Matching powers in a factorization for a sextic potential in three dimensions

(a) A particle in three dimensions has H = −∇² + V with V = 9r⁶/4 − 9r⁴/2 − 33r²/4 (ħ²/2m = 1). E₀ is its lowest energy with angular momentum ℓ = 1. Choose the factorization so as to cancel as much of V as possible. Does it give E₀ exactly?
(b) As in (a), with V = 9r⁶/4 − 6r⁴ − 13r²/2.
(c) As in (a), with V = 9r⁶/4 − 9r⁴ − 3r²/2.

Bounds are rounded outwards (lower ones down, upper ones up). Percentages come from the rounded numbers as printed.

(a) Writing ψ = rYf(r), with Y a spherical harmonic, makes f a radial function in 5 dimensions, with ∇²f = f″ + 4f′/r and weight r⁴.

For real W(r), integrating ‖f′ + Wf‖² by parts gives H = A†A + U, with A = d/dr + W and U = V + div W − W², where div W = W′ + 4W/r (it is enough to treat f that vanish near r = 0). As A†A ≥ 0, E₀ ≥ inf U, and a number lies under U if the difference can be written with no negative term. Take W = ar³ + br, and cancel the coefficients in U of
  r⁶: 9/4 − a² = 0, take a = 3/2
  r⁴: −2ab − 9/2 = −3b − 9/2 = 0, so b = −3/2

With W = 3r³/2 − 3r/2,
  div W = 21r²/2 − 15/2 and W² = 9r⁶/4 − 9r⁴/2 + 9r²/4
  U = −15/2
is constant. A annihilates χ = exp(−∫W), and χ = e^(3r²/4 − 3r⁴/8) has finite energy. So E₀ = −15/2 exactly.

For comparison: take f = φ = r^(9/2) e^(−2r²), so that f′/φ = 9/(2r) − 4r. Averaging over the normalized φ², ⟨rⁿ⁺²⟩/⟨rⁿ⟩ = (n + 14)/8, so ⟨1/r²⟩ = 2/3, ⟨r²⟩ = 7/4, ⟨r⁴⟩ = 7/2 and ⟨r⁶⟩ = 63/8. Then
  kinetic = ⟨16r² − 36 + 81/(4r²)⟩ = 28 − 36 + 27/2 = 11/2
  potential = ⟨9r⁶/4 − 9r⁴/2 − 33r²/4⟩ = 567/32 − 63/4 − 231/16 = −399/32
and E₀ ≤ 11/2 − 399/32 = −223/32 < −6.968. That is too high by 5.9% of the height above the bottom of the well (9.02).

(b) Take W = ar³ + br, and cancel the coefficients in U of
  r⁶: 9/4 − a² = 0, take a = 3/2
  r⁴: −2ab − 6 = −3b − 6 = 0, so b = −2

With W = 3r³/2 − 2r,
  div W = 21r²/2 − 10 and W² = 9r⁶/4 − 6r⁴ + 4r²
  U = −10
is constant. A annihilates χ = exp(−∫W), and χ = e^(r² − 3r⁴/8) has finite energy. So E₀ = −10 exactly.

For comparison: take f = φ = r^(13/2) e^(−9r²/4), so that f′/φ = 13/(2r) − 9r/2. Averaging over the normalized φ², ⟨rⁿ⁺²⟩/⟨rⁿ⟩ = (n + 18)/9, so ⟨1/r²⟩ = 9/16, ⟨r²⟩ = 2, ⟨r⁴⟩ = 40/9 and ⟨r⁶⟩ = 880/81. Then
  kinetic = ⟨81r²/4 − 117/2 + 169/(4r²)⟩ = 81/2 − 117/2 + 1521/64 = 369/64
  potential = ⟨9r⁶/4 − 6r⁴ − 13r²/2⟩ = 220/9 − 80/3 − 13 = −137/9
and E₀ ≤ 369/64 − 137/9 = −5447/576 < −9.456. That is too high by 5.8% of the height above the bottom of the well (9.38).

(c) Take W = ar³ + br, and cancel the coefficients in U of
  r⁶: 9/4 − a² = 0, take a = 3/2
  r⁴: −2ab − 9 = −3b − 9 = 0, so b = −3

With W = 3r³/2 − 3r,
  div W = 21r²/2 − 15 and W² = 9r⁶/4 − 9r⁴ + 9r²
  U = −15
is constant. A annihilates χ = exp(−∫W), and χ = e^(3r²/2 − 3r⁴/8) has finite energy. So E₀ = −15 exactly.

For comparison: take f = φ = r¹⁰ e^(−5r²/2), so that f′/φ = 10/r − 5r. Averaging over the normalized φ², ⟨rⁿ⁺²⟩/⟨rⁿ⟩ = (n + 25)/10, so ⟨1/r²⟩ = 10/23, ⟨r²⟩ = 5/2, ⟨r⁴⟩ = 27/4 and ⟨r⁶⟩ = 783/40. Then
  kinetic = ⟨25r² − 100 + 100/r²⟩ = 125/2 − 100 + 1000/23 = 275/46
  potential = ⟨9r⁶/4 − 9r⁴ − 3r²/2⟩ = 7047/160 − 243/4 − 15/4 = −3273/160
and E₀ ≤ 275/46 − 3273/160 = −53279/3680 < −14.477. That is too high by 5.0% of the height above the bottom of the well (10.4).